Zero-point energy of ⁴⁰Ar₂⁺ from local energies

The ²Σ⁺ state of ⁴⁰Ar₂⁺, not rotating and with electron spin ignored, is modelled in cm⁻¹ on the whole line by

H = −2.734 d²/dx² + V, V = 8150y² + 1000y³ + 600y⁴, y = 1 − e⁻ˣ < 1.

Here x = 1.8(r − 2.42) for a bond length r in Å, and the reduced mass 19.981 u gives the kinetic coefficient K = 2.734. V was fitted to CCSD(T)/def2-TZVPP energies from 2.27 to 3.09 Å (rms error 2 cm⁻¹ about its unrounded minimum) and made to keep a single well outside that range; the rounded numbers define H.

Enclose the lowest eigenvalue E₀, and test the spectroscopic formulas for ⁴⁰Ar₂⁺ against it. All claims are about this model, not about experiment.

Bounds, including any figure marked "at least", are rounded outwards (lower ones down, upper ones up). Slacks and percentages come from the printed numbers.

Expanding, V = 8150(x² − 0.8773x³ + 0.4729x⁴ + …). Perturbation theory then gives levels Y₀₀ + ωₑ(v + ½) − ωₑxₑ(v + ½)², with ωₑ = 2√(2.734·8150) = 298.543799, ωₑxₑ = 2.006072 and Dunham's constant Y₀₀ = 0.024542.

A Morse curve D(y − η)² has levels (2v + 1)√(KD)(1 − η) − K(v + ½)². With D = 7752.9 and η = −0.00106, V minus that curve is about −0.008711 − 16.44y + 397.1y² + 1000y³ + 600y⁴, which is at least −0.171 (lowest at y = 0.019). So

E₀ ≥ √(2.734·7752.9)·1.00106 − 2.734/4 − 0.171 ≥ 144.88.

For A = d/dx + W(y), H = K A†A + U with U = V − KW² + K(1 − y)dW/dy, so E₀ ≥ min U. A linear W repeats the Morse comparison. A term wy² in W would cancel the 1000y³ at w ≈ 3.35, and keeps U bounded below for |w| < √(600/2.734) = 14.8. Take

W = −0.43877 + 54.6y + 3.34y²,
U ≈ 148.7501 − 0.01727y − 10.74y² + 2.834y³ + 569.5y⁴.

U has minima 148.6984 at y = −0.099 and 148.7003 at y = 0.096, so E₀ ≥ 148.698. That removes 98% of the Morse bound's slack. It is still 0.097 under the best upper bound below, 148.7946240. In an uncertified grid solution the discarded K⟨A†A⟩ accounts for 0.00017 cm⁻¹, and the rest is the mean of U above the bound.

From above, take φ = exp(−54.29x − 54.7e⁻ˣ). Integrating by parts, 109.4⟨yⁿ⁺¹⟩ = (0.82 − n)⟨yⁿ⟩ + n⟨yⁿ⁻¹⟩, so ⟨y⟩ = 0.007495, ⟨y²⟩ = 0.009128435, ⟨y³⟩ = 3.857×10⁻⁵ and ⟨y⁴⟩ = 0.00024955. The kinetic energy is 2.734·54.29/2, and

E₀ ≤ ⟨H⟩ ≈ 74.21443 + 74.39675 + 0.03857 + 0.14973, at most 148.7995.

The local energy Hφ/φ ≈ 149.09 − 26.92y − 30.37y² + 1000y³ + 600y⁴ has variance σ² = 4.3771. Also V ≥ 7790(y + 0.003)² − 1.9, which puts E₁ above 431. Temple's inequality, E₀ ≥ ⟨H⟩ − σ²/(E₁ − ⟨H⟩), then lowers ⟨H⟩ by 4.3771/(431 − 148.7995) ≈ 0.01551, to E₀ ≥ 148.7839.

Now multiply φ by a polynomial F(y). Any positive ψ gives Barta's bound E₀ ≥ min Hψ/ψ, which is the factorization with W = −ψ′/ψ; a linear program chooses F for it. Temple's bound uses the F of lowest energy (Ritz's). Each slack is the distance below 148.7946240, relative to the anharmonic shift |E₀ − ωₑ/2| = 0.477.

degree ≤ | Barta | slack | Temple | slack | Ritz (upper) | time
0 | −353.33 | 105000% | 148.7839 | 2.2% | 148.7995 | 200 ms
2 | 146.08 | 569% | 148.7850 | 2.0% | 148.7993 | 400 ms
4 | 148.54 | 53% | 148.794577 | 0.0099% | 148.794635 | 400 ms
6 | 148.773 | 4.5% | 148.7946238 | 4.2×10⁻⁵% | 148.7946240 | 700 ms
8 | 148.79402 | 0.13% | 148.7946239 | 2.1×10⁻⁵% | 148.7946240 | 1.3 s

Barta's certificate for degree ≤ 6 is F = 1 + 0.0295y + 0.06015y² − 1.0686y³ − 1.314y⁴ − 0.69y⁵ + 1.99y⁶. Its local energy dips to 148.7742 at y = −0.203, 148.7739 at y = −0.025, 148.7739 at y = 0.133 and 1692 at y = 1.000, while φ has an rms width of 0.095 in y. Sturm's theorem shows that neither F nor (H − 148.773)(Fφ)/φ has a root with y ≤ 1.

Barta's bound passes Temple's for φ alone at degree 8. For ⁴⁰Ar₂⁺ the best enclosure is 148.7946239 ≤ E₀ ≤ 148.7946240 cm⁻¹. Hence ωₑ/2 = 149.272 is too high by at least 0.47, ωₑ/2 − ωₑxₑ/4 = 148.7704 is too low by at least 0.024 and ωₑ/2 − ωₑxₑ/4 + Y₀₀ = 148.794924 is too high by at least 0.00029.

Gaps and ratios use the printed bounds unless stated. Intermediate decimals and uncertified values are each rounded from full precision. The final lower bound is the table's at degree 8, and the worked certificates are lower rungs.